Lower bounds from spin-reflection positivity for a 13-site piece of the square lattice in the attractive Hubbard model

The sites, with one orbital each, lie on a square grid:

 1   2   3   4   5
 6   7   8   9  10
    11  12  13

The 18 nearest-neighbour bonds are 1–2–3–4–5, 6–7–8–9–10, 11–12–13, 1–6, 2–7, 3–8, 4–9, 5–10, 7–11, 8–12 and 9–13. The Hamiltonian is H = −t Σ hᵢⱼ + U Σ nᵢ↑nᵢ↓, where hᵢⱼ = Σσ (c†ᵢσ cⱼσ + h.c.) hops along a bond. Here t = 1 and U = −1, so energies are in units of t.

E(N) is the lowest energy of this finite lattice model with N electrons. We certify E(8) and its even neighbours.

Bounds are rounded outwards (lower ones down, upper ones up), unless marked ≈. Differences and percentages come from the printed numbers, and errors marked < are rounded up.

Every multiplet of 8 electrons has a state with four of each spin. Its amplitudes form a 715×715 matrix W, indexed by the up and down occupations a and b. H acts as L(W) = TW + WT + D∘W, where T is the one-body operator for four spinless fermions, ∘ multiplies entries and D(a, b) = −a·b. So D is minus a Gram matrix.

Replacing a Hermitian W by |W| can't raise that term and changes no other, so some lowest state has W₀ ⪰ 0 (Lieb). If W ≻ 0 and L(W) ⪰ eW, then E(8) tr(W₀W) = tr(W₀L(W)) ≥ e tr(W₀W). This matrix form of Barta's bound needs only 715×715 factorizations for 511,225 amplitudes. The one-electron levels are ±3.033, ±2.136, ±1.650, ±1, ±0.662, ±0.283 and 0. W = 1 has L(W) = 2T − 4, so the lowest four give e ≈ 2×(−7.819) − 4 = −19.638. The best determinant found gives −16.93918 and a converged Lanczos vector −17.08122. Errors below are measured from the latter, as shares of the correlation energy between the two, 0.14204.

The matrix exp(−βT) is a number-projected BCS state, and multiplying its entries by exp(−gD), a Gutzwiller factor, keeps it positive. With tr W² = 1 and δ = 10⁻⁷ added to the diagonal, the largest e and the Rayleigh quotient bracket E(8) (a dash is below −100):

β | g = 0 | g = 0.05 | g = 0.1 | g = 0.2 | g = 0.3
0.3 | [−18.2, −11.8] | [−18.3, −11.6] | [−18.3, −11.3] | [−18.4, −10.8] | [−18.5, −10.3]
0.5 | [−17.72, −14.3] | [−17.77, −14.1] | [−17.81, −13.9] | [−17.90, −13.4] | [−17.99, −12.9]
0.7 | [−20.4, −15.5] | [−17.52, −15.4] | [−17.55, −15.2] | [−17.64, −14.9] | [−17.73, −14.5]
1.5 | [–, −16.72] | [−41, −16.75] | [−20.3, −16.75] | [−17.27, −16.68] | [−17.35, −16.52]
3 | [–, −16.89] | [−54, −16.95] | [−43, −16.995] | [−36, −17.004] | [−33, −16.92]
10 | [–, −16.92] | [–, −16.989] | [–, −17.030] | [–, −17.050] | [–, −16.982]

The best lower bound here, at β = 1.5 and g = 0.2, errs by 133%, and the best upper bound, at β = 10 and g = 0.2, by 22%. The latter state's own lower bound is worse than that of W = 1. Lanczos vectors grown from W = 1 needn't be positive, so δ is tuned for their lower bounds.

steps | least eigenvalue of W | δ | E(8) ≥ | error | E(8) ≤ | error
4 | −0.04 | 0.1 | −18.32 | 872% | −14.116 | >1000%
8 | −0.01 | 0.03 | −17.30 | 154% | −16.643 | 309%
12 | −0.01 | 0.1 | −17.61 | 372% | −16.992 | 63%
16 | −0.005 | 0.3 | −18.30 | 858% | −17.065 | 11%
24 | −2×10⁻⁴ | 0.003 | −17.30 | 154% | −17.08116 | 0.042%
32 | −10⁻⁵ | 3×10⁻⁴ | −17.099 | 13% | −17.08122 | <0.008%

After 85 Lanczos steps, W's eigenvalues begin 0.979, 0.096, 0.074, 0.071 and 0.063. With δ = 10⁻⁷ it proves −17.08124 ≤ E(8) ≤ −17.08122, in 5.7 s. Other sectors go the same way.

N | size of W | free electrons | E(N) ≥ | E(N) ≤ | E(N) − E(N − 2)
2 | 13 | −6.066 | −6.1986 | −6.1985 | –
4 | 78 | −10.338 | −10.7690 | −10.7689 | [−4.5705, −4.5703]
6 | 286 | −13.638 | −14.4811 | −14.4810 | [−3.7122, −3.7120]
8 | 715 | −15.638 | −17.0813 | −17.0812 | [−2.6003, −2.6001]
10 | 1287 | −16.962 | −19.1225 | −19.1224 | [−2.0413, −2.0411]

So at N = 8 the next pair costs 0.5588 to 0.5592 more than the last, against 0.676 for free electrons.